A ladder of bounds on the lowest ¹Σ⁺, ³Σ⁺ and ³Π levels of LiH₂³⁺ (line with spacings R and 5R/4, R = 1.25 bohr)

Two electrons move in the continuum around fixed nuclei: H(1), H(2) and Li lie on a line in that order, with spacings R and 5R/4, where R = 1.25. In atomic units Ĥ = h₁ + h₂ + 1/r₁₂, with h = −∇²/2 − 1/r_H(1) − 1/r_H(2) − 3/r_Li. Energies omit the nuclear repulsion, 1/1.25 + 3/1.5625 + 3/2.8125 ≈ 3.787. The point group is C∞v, of whose rotations about the z axis only multiples of 45° are used to sort the states. In each of the sectors ¹Σ⁺ (totally symmetric), ³Σ⁺ and ³Π (transforming like x), the levels are E₀ ≤ E₁ ≤ …, with each multiplet counted once. Enclose E₀.

Bounds are rounded outwards (lower ones and ρ down, upper ones up). Percentage gaps come from the printed numbers.

The simplest bound unites the centres. With the hydrogen-like g_A = −∇²/2 − 5/r_A, h = (1/5)g_H(1) + (1/5)g_H(2) + (3/5)g_Li, so dropping the repulsion and filling each g's shells gives at least −25 for singlets (1s²) and −15.625 for triplets (1s 2s). The states of h below −0.607 are counted by the eigenvalues above 1 of its Birman–Schwinger kernel. Expanding that in 1950 Sturmians, with a bound on the rest, shows that eigenvalue number 30 is at most 0.985, so there are only 29: 9×σ + 6×π + 3×δ + φ. Gaussian orbitals |i⟩ approximate those, and 4×σ + 2×π more allow for correlation. Bounds on their residuals prove h ≥ Σ eᵢ|i⟩⟨i| − 0.607(1 − P), where P projects on all 37. These are the main ones used below, with their radius about the centre of charge, their mean inverse distance from each kind of centre (which shows where they sit) and their e:

orbital | √⟨r²⟩ | ⟨1/r_H(1)⟩ | ⟨1/r_H(2)⟩ | ⟨1/r_Li⟩ | e
1σ | 1.02 | 0.36 | 0.66 | 2.98 | −5.507
2σ | 1.33 | 0.82 | 1.38 | 0.71 | −2.867
1π | 1.70 | 0.39 | 0.60 | 0.79 | −2.023
3σ | 2.06 | 1.00 | 0.72 | 0.61 | −1.872
4σ | 2.3 | 0.35 | 0.43 | 0.80 | −1.775
2π | 2.4 | 0.50 | 0.54 | 0.49 | −1.353
5σ | 2.8 | 0.41 | 0.60 | 0.44 | −1.302
3π | 3.6 | 0.26 | 0.35 | 0.40 | −1.033
4π | 3.6 | 0.37 | 0.34 | 0.34 | −0.832

¹Σ⁺ has 13·14/2 (σ⊗σ) + 8·9/2 (π⊗π) + 3·4/2 (δ⊗δ) + 1·2/2 (φ⊗φ) = 134 configurations. ³Σ⁺ has 13·12/2 (σ⊗σ) + 8·7/2 (π⊗π) + 3·2/2 (δ⊗δ) = 109 configurations. ³Π has 13·8 (σ⊗π) + 8·3 (π⊗δ) + 3·1 (δ⊗φ) = 131 configurations. Without repulsion a configuration has its bare energy, the sum of its e. A state with an electron outside P is only known to lie above −5.507 − 0.607 = −6.114, a ceiling on every bound from these orbitals. Bazley's projection restores part of the repulsion: by Cauchy–Schwarz, 1/r₁₂ is at least the operator that is (Q r₁₂ Q)⁻¹ on a set Q of configurations and 0 elsewhere, so that replacement lowers every level.

Alone in Q, a configuration is lifted by 1/⟨r₁₂⟩, which is less than its true ⟨1/r₁₂⟩, while the others stay at their bare energies. The lowest few are:

sector | configuration | bare | ⟨r₁₂⟩ | bare + 1/⟨r₁₂⟩ | ⟨1/r₁₂⟩
¹Σ⁺ | (1σ)² | −5.507 − 5.507 = −11.014 | 0.7347 | −9.65 | 1.86
¹Σ⁺ | 1σ 2σ | −5.507 − 2.867 = −8.374 | 1.820 | −7.82 | 0.718
¹Σ⁺ | 1σ 3σ | −5.507 − 1.872 = −7.379 | 2.344 | −6.95 | 0.634
¹Σ⁺ | 1σ 4σ | −5.507 − 1.775 = −7.282 | 1.913 | −6.76 | 0.743
³Σ⁺ | 1σ 2σ | −5.507 − 2.867 = −8.374 | 1.890 | −7.84 | 0.613
³Σ⁺ | 1σ 3σ | −5.507 − 1.872 = −7.379 | 2.403 | −6.96 | 0.547
³Σ⁺ | 1σ 4σ | −5.507 − 1.775 = −7.282 | 1.950 | −6.77 | 0.607
³Σ⁺ | 1σ 5σ | −5.507 − 1.302 = −6.809 | 2.838 | −6.46 | 0.430
³Π | 1σ 1π | −5.507 − 2.023 = −7.530 | 1.689 | −6.94 | 0.710
³Π | 1σ 2π | −5.507 − 1.353 = −6.860 | 2.624 | −6.48 | 0.464
³Π | 1σ 3π | −5.507 − 1.033 = −6.540 | 3.302 | −6.24 | 0.379
³Π | 1σ 4π | −5.507 − 0.832 = −6.339 | 3.696 | −6.07 | 0.332

With Q made of all configurations of the lowest orbitals (42 s in all), each sector's first two levels are bounded as follows:

orbitals | size of Q in ¹Σ⁺ | E₀ ≥ | E₁ ≥ | size of Q in ³Σ⁺ | E₀ ≥ | E₁ ≥ | size of Q in ³Π | E₀ ≥ | E₁ ≥
1 | 1 | −9.653 | −8.374 | 0 | −8.374 | −7.379 | 0 | −7.530 | −6.860
2 | 3 | −9.638 | −7.807 | 1 | −7.846 | −7.379 | 0 | −7.530 | −6.860
4 | 4 | −9.634 | −7.806 | 1 | −7.846 | −7.379 | 2 | −6.938 | −6.860
5 | 7 | −9.630 | −7.782 | 3 | −7.826 | −7.282 | 3 | −6.938 | −6.860
8 | 13 | −9.599 | −7.779 | 7 | −7.823 | −6.926 | 8 | −6.930 | −6.540
13 | 22 | −9.596 | −7.776 | 13 | −7.821 | −6.924 | 18 | −6.919 | −6.455
18 | 47 | −9.585 | −7.772 | 34 | −7.818 | −6.908 | 36 | −6.918 | −6.450
29 | 73 | −9.583 | −7.771 | 54 | −7.817 | −6.907 | 75 | −6.914 | −6.444
32 | 106 | −9.513 | −7.755 | 84 | −7.808 | −6.886 | 93 | −6.912 | −6.443
37 | 134 | −9.449 | −7.745 | 109 | −7.803 | −6.883 | 131 | −6.894 | −6.430

For a normalized ψ of K symmetrized correlated Gaussians, λ = ⟨Ĥ⟩ is an upper bound and r = (Ĥ − λ)ψ is the residual. If λ < ρ ≤ E₁, then (Ĥ − E₀)(Ĥ − ρ) ≥ 0, which gives Temple's E₀ ≥ λ − ‖r‖²/(ρ − λ). Even with half its kinetic energy, h is certified to stay above −10.9. So with T the electrons' kinetic energy and any s > 0, Ĥ + c ≥ (T + s)/2 for c = 21.8 + s/2. Dividing the product by Ĥ + c discounts the residual's short wavelengths, and gives the weighted bound E₀ ≥ λ − μ(ρ + c)/(ρ − λ) for a certified μ ≥ 2⟨r|(T + s)⁻¹|r⟩. Both norms are rounded up far enough to cover the rounding of λ.

¹Σ⁺ has ρ = −7.745, s = 5 and c = 24.3:

K | λ | ‖r‖² | μ | Temple's bound | weighted bound | seconds
4 | −9.251 | 23.0 | 0.115 | −24.6 | −10.516 | 0.2
8 | −9.294 | 13.2 | 0.0288 | −17.82 | −9.602 | 0.5
16 | −9.3054 | 7.81 | 0.00600 | −14.32 | −9.3691 | 0.9
32 | −9.30777 | 3.07 | 0.000647 | −11.28 | −9.31463 | 2.0
64 | −9.308014 | 1.19 | 5.77×10⁻⁵ | −10.070 | −9.308626 | 4.7
128 | −9.3080338 | 0.443 | 3.78×10⁻⁶ | −9.592 | −9.3080739 | 14
256 | −9.30803502 | 0.299 | 5.31×10⁻⁷ | −9.500 | −9.30804065 | 48

In the last row ρ − λ = 1.56303502, so the weighted bound subtracts 5.31×10⁻⁷·16.555/1.56303502 ≤ 0.00000563.

³Σ⁺ has ρ = −6.883, s = 5 and c = 24.3:

K | λ | ‖r‖² | μ | Temple's bound | weighted bound | seconds
4 | −7.696 | 17.4 | 0.125 | −29.1 | −10.374 | 0.2
8 | −7.759 | 12.0 | 0.0574 | −21.5 | −8.901 | 0.4
16 | −7.785 | 6.35 | 0.0158 | −14.83 | −8.091 | 0.8
32 | −7.7930 | 2.81 | 0.00279 | −10.89 | −7.8464 | 2.1
64 | −7.79413 | 1.34 | 0.000280 | −9.27 | −7.79949 | 5.0
128 | −7.794241 | 0.602 | 2.46×10⁻⁵ | −8.455 | −7.794712 | 14
256 | −7.7942495 | 0.294 | 2.59×10⁻⁶ | −8.117 | −7.7942991 | 47

In the last row ρ − λ = 0.9112495, so the weighted bound subtracts 2.59×10⁻⁶·17.417/0.9112495 ≤ 0.0000496.

³Π has ρ = −6.43, s = 5 and c = 24.3 (its Gaussians also reach ³Φ, which Bazley's bound puts above −6.114):

K | λ | ‖r‖² | μ | Temple's bound | weighted bound | seconds
4 | −6.818 | 16.4 | 0.0927 | −49.1 | −11.088 | 0.3
8 | −6.864 | 8.48 | 0.0244 | −26.5 | −7.869 | 0.7
16 | −6.878 | 5.54 | 0.00644 | −19.3 | −7.135 | 1.6
32 | −6.8811 | 2.95 | 0.00113 | −13.43 | −6.9259 | 3.6
64 | −6.88167 | 0.894 | 0.000176 | −8.87 | −6.88864 | 8.1
128 | −6.88173 | 0.405 | 3.48×10⁻⁵ | −7.779 | −6.88311 | 23
256 | −6.881744 | 0.356 | 8.46×10⁻⁶ | −7.670 | −6.882079 | 76

In the last row ρ − λ = 0.451744, so the weighted bound subtracts 8.46×10⁻⁶·17.87/0.451744 ≤ 0.000335.

Here are the lower bounds together. In brackets is each one's gap to the best upper bound, relative to the ionization energy (the ion's ground energy, from a separate trial function, less this level's upper bound: −5.506 + 9.308 = 3.802 for ¹Σ⁺, −5.506 + 7.794 = 2.288 for ³Σ⁺, −5.506 + 6.881 = 1.375 for ³Π).

method | ¹Σ⁺ | ³Σ⁺ | ³Π
united centres | −25 (413%) | −15.625 (342%) | −15.625 (636%)
bare | −11.014 (45%) | −8.374 (25%) | −7.530 (47%)
Bazley, one configuration | −9.653 (9.1%) | −7.846 (2.3%) | −6.938 (4.1%)
Bazley, 37 orbitals | −9.449 (3.7%) | −7.803 (0.38%) | −6.894 (0.89%)
Temple | −9.500 (5.0%) | −8.117 (14%) | −7.670 (57%)
weighted | −9.30804065 (0.00015%) | −7.7942991 (0.0022%) | −6.882079 (0.024%)
E₀ ∈ | [−9.30804065, −9.30803502] | [−7.7942991, −7.7942495] | [−6.882079, −6.881744]

³Σ⁺ − ¹Σ⁺ is in [1.51373592, 1.51379115], and the first row whose bound on ³Σ⁺ proves that order is "bare". ³Π − ¹Σ⁺ is in [2.42595602, 2.42629665], and the first row whose bound on ³Π proves that order is "bare". Adding at least 3.786 for the centres puts ¹Σ⁺ above −5.523, at least 1.699 above separated ground-state Li⁺ + H⁺ + H⁺ (at most −(3 − 5/16)² ≤ −7.222, by a screened 1s² trial function). Adding at least 3.786 for the centres puts ³Σ⁺ above −4.009, at least 0.991 above separated ground-state Li²⁺ + H + H⁺ (−9/2 − 1/2 = −5). The lowest triplet is ³Σ⁺, as the same methods give ³Π ≥ −6.882079, ³Δ ≥ −6.273 and at least −6.114 in every other sector. The last trial functions have these means, which are not bounds (Σ runs over the electrons, and equivalent centres are averaged):

state | kinetic energy | r₁₂ | 1/r₁₂ | Σ1/r_H(1) | Σ1/r_H(2) | Σ1/r_Li
¹Σ⁺ | 7.178 | 0.881 | 1.542 | 0.733 | 1.352 | 5.314
³Σ⁺ | 5.685 | 2.11 | 0.543 | 1.291 | 1.962 | 3.589
³Π | 5.300 | 2.06 | 0.580 | 0.773 | 1.239 | 3.583